Bounds on H₆⁴⁺ (line, R = 2 bohr) carried over from other molecules

Two electrons move in the continuum around fixed nuclei: H(1), H(2), H(3), H(4), H(5) and H(6) lie on a line in that order, with spacing R, where R = 2. In atomic units Ĥ = h₁ + h₂ + 1/r₁₂, with h = −∇²/2 − 1/r_H(1) − 1/r_H(2) − 1/r_H(3) − 1/r_H(4) − 1/r_H(5) − 1/r_H(6). Energies omit the nuclear repulsion, 5·1/2 + 4·1/4 + 3·1/6 + 2·1/8 + 1/10 = 4.35. The point group is D∞h, of whose rotations about the z axis only multiples of 45° are used to sort the states. How well do certified results for other charges and sizes bound the energy E of its lowest singlet and triplet, with no new integral?

Bounds are rounded outwards (lower ones down, upper ones up), with L/κ and its weighted sum rounded down and the cost of missing charge up. Percentages come from the printed numbers.

Let another molecule have the certified lower bound L, and fit on some of these centres when enlarged κ times. Scaling gives κT − ΣZ/r + 1/r₁₂ ≥ L/κ with its charges Z, where T is the kinetic energy. Averaging over equivalent placings shares those charges out. From a library of solved molecules of comparable charge and size, a linear program picks some, with weights w that use no more repulsion than Ĥ has (Σw ≤ 1), and leave a share t = 1 − Σwκ ≥ 0 of T. If charges totalling z are missing once w is rounded down, they and tT are bounded like a hydrogenic atom, which costs z²/t for singlets and 5z²/(8t) for triplets. Then E is at least Σ wL/κ less that cost. Each row names a molecule, its charges and the centres that it is put on, and κ is the first two centres' distance here over that in the molecule (rounded up if irrational).

singlets of diatomics | L | κ | Z at H(1) | Z at H(2) | Z at H(3) | L/κ | w
Li₂⁴⁺ (3, 3) on H(1), H(2) | −10.670 | 2/3 = 2/3 | 1.5 | 1.5 | 0 | −16.005 | 0.354
Li₂⁴⁺ (3, 3) on H(3), H(4) | −10.670 | 2/3 = 2/3 | 0 | 0 | 3 | −16.005 | 0.02
Be₂⁶⁺ (4, 4) on H(1), H(3) | −18.805 | 4/2.5 = 1.6 | 2 | 0 | 2 | −11.754 | 0.234
Be₂⁶⁺ (4, 4) on H(2), H(4) | −18.805 | 4/2.5 = 1.6 | 0 | 2 | 2 | −11.754 | 0.234
weighted sum |  | 3743/3750 | 0.999 | 0.999 | 0.996 | −11.4868 | 0.842

With z = 2·0.001 + 2·0.001 + 2·0.004 and t = 7/3750, E ≥ −11.4868 − 0.0772 = −11.5640.

singlets of up to five centres | L | κ | Z at H(1) | Z at H(2) | Z at H(3) | L/κ | w
HeH₄⁴⁺ (2, 1, 1, 1, 1) on H(1), H(2), H(3), H(4), H(5) | −5.188 | 2/2 = 1 | 1 | 1 | 1 | −5.188 | 1
weighted sum |  | 1 | 1 | 1 | 1 | −5.1880 | 1

No charge is missing, so E ≥ −5.1880.

singlets of up to six centres | L | κ | Z at H(1) | Z at H(2) | Z at H(3) | L/κ | w
H₅³⁺ (1, 1, 1, 1, 1) on H(1), H(2), H(3), H(4), H(5) | −3.685 | 2/2 = 1 | 0.5 | 1 | 1 | −3.685 | 0.28
H₅³⁺ (1, 1, 1, 1, 1) on H(1), H(2), H(3), H(4), H(5) | −2.800 | 2/3 = 2/3 | 0.5 | 1 | 1 | −4.200 | 0.12
He₄H₂⁸⁺ (2, 2, 1, 2, 1, 2) on H(1), H(2), H(3), H(4), H(5), H(6) | −11.381 | 2/1.25 = 1.6 | 2 | 1.5 | 1.5 | −7.114 | 0.4
weighted sum |  | 1 | 1 | 1 | 1 | −4.3814 | 0.8

No charge is missing, so E ≥ −4.3814. From above, the library's best singlet trial function for this shape, that of He₄H₂⁸⁺ (1, 2, 2, 2, 2, 1) on H(1), H(2), H(3), H(4), H(5), H(6), with κ = 1.6, has T ≤ 3.969, 1/r₁₂ ≤ 0.757 and Σ1/r ≥ 0.717 at H(1)/H(6), 1.452 at H(2)/H(5) and 2.641 at H(3)/H(4), so E ≤ 3.969/1.6² + (0.757 − 2·0.717 − 2·1.452 − 2·2.641)/1.6 ≤ −3.988.

triplets of diatomics | L | κ | Z at H(1) | Z at H(2) | Z at H(3) | L/κ | w
BeLi⁵⁺ (4, 3) on H(2), H(1) | −15.518 | 2/2 = 1 | 1.5 | 2 | 0 | −15.518 | 0.392
BeLi⁵⁺ (4, 3) on H(3), H(4) | −15.518 | 2/2 = 1 | 0 | 0 | 3.5 | −15.518 | 0.107
Be₂⁶⁺ (4, 4) on H(1), H(3) | −18.805 | 4/2.5 = 1.6 | 2 | 0 | 2 | −11.754 | 0.205
Be₂⁶⁺ (4, 4) on H(2), H(4) | −18.805 | 4/2.5 = 1.6 | 0 | 2 | 2 | −11.754 | 0.107
weighted sum |  | 0.9982 | 0.998 | 0.998 | 0.9985 | −11.4108 | 0.811

With z = 2·0.002 + 2·0.002 + 2·0.0015 and t = 0.0018, E ≥ −11.4108 − 0.0421 = −11.4529.

triplets of up to five centres | L | κ | Z at H(1) | Z at H(2) | Z at H(3) | L/κ | w
HeH₄⁴⁺ (2, 1, 1, 1, 1) on H(1), H(2), H(3), H(4), H(5) | −5.118 | 2/2 = 1 | 1 | 1 | 1 | −5.118 | 1
weighted sum |  | 1 | 1 | 1 | 1 | −5.1180 | 1

No charge is missing, so E ≥ −5.1180.

triplets of up to six centres | L | κ | Z at H(1) | Z at H(2) | Z at H(3) | L/κ | w
H₅³⁺ (1, 1, 1, 1, 1) on H(1), H(2), H(3), H(4), H(5) | −3.633 | 2/2 = 1 | 0.5 | 1 | 1 | −3.633 | 0.2
He₄H₂⁸⁺ (2, 1, 2, 2, 1, 2) on H(1), H(2), H(3), H(4), H(5), H(6) | −11.353 | 2/1.25 = 1.6 | 2 | 1 | 2 | −7.096 | 0.1
He₄H₂⁸⁺ (2, 2, 1, 2, 1, 2) on H(1), H(2), H(3), H(4), H(5), H(6) | −11.343 | 2/1.25 = 1.6 | 2 | 1.5 | 1.5 | −7.090 | 0.2
He₄H₂⁸⁺ (2, 2, 2, 1, 2, 1) on H(1), H(2), H(3), H(4), H(5), H(6) | −11.856 | 2/1.25 = 1.6 | 1.5 | 2 | 1.5 | −7.410 | 0.2
weighted sum |  | 1 | 1 | 1 | 1 | −4.3362 | 0.7

No charge is missing, so E ≥ −4.3362. From above, the library's best triplet trial function for this shape, that of He₄H₂⁸⁺ (1, 2, 2, 2, 2, 1) on H(1), H(2), H(3), H(4), H(5), H(6), with κ = 1.6, has T ≤ 4.439, 1/r₁₂ ≤ 0.509 and Σ1/r ≥ 0.767 at H(1)/H(6), 1.676 at H(2)/H(5) and 2.376 at H(3)/H(4), so E ≤ 4.439/1.6² + (0.509 − 2·0.767 − 2·1.676 − 2·2.376)/1.6 ≤ −3.971.

Solving this system directly shows the losses. In brackets is each bound's distance from the direct upper bound, relative to the ionization energy (the ion's ground energy, from a separate trial function, less this level's upper bound: −2.264 + 4.113 = 1.849 for ¹Σg⁺, −2.264 + 4.081 = 1.817 for ³Σu⁺):

spin | direct enclosure | direct, without electron repulsion | carried lower bounds | carried upper bound
singlet | [−4.113170, −4.113058] | −4.5318 (23%) | −11.5640 (403%), −5.1880 (58%), −4.3814 (15%) | −3.988 (6.8%)
triplet | [−4.0813648, −4.0813041] | −4.3519 (15%) | −11.4529 (406%), −5.1180 (57%), −4.3362 (14%) | −3.971 (6.1%)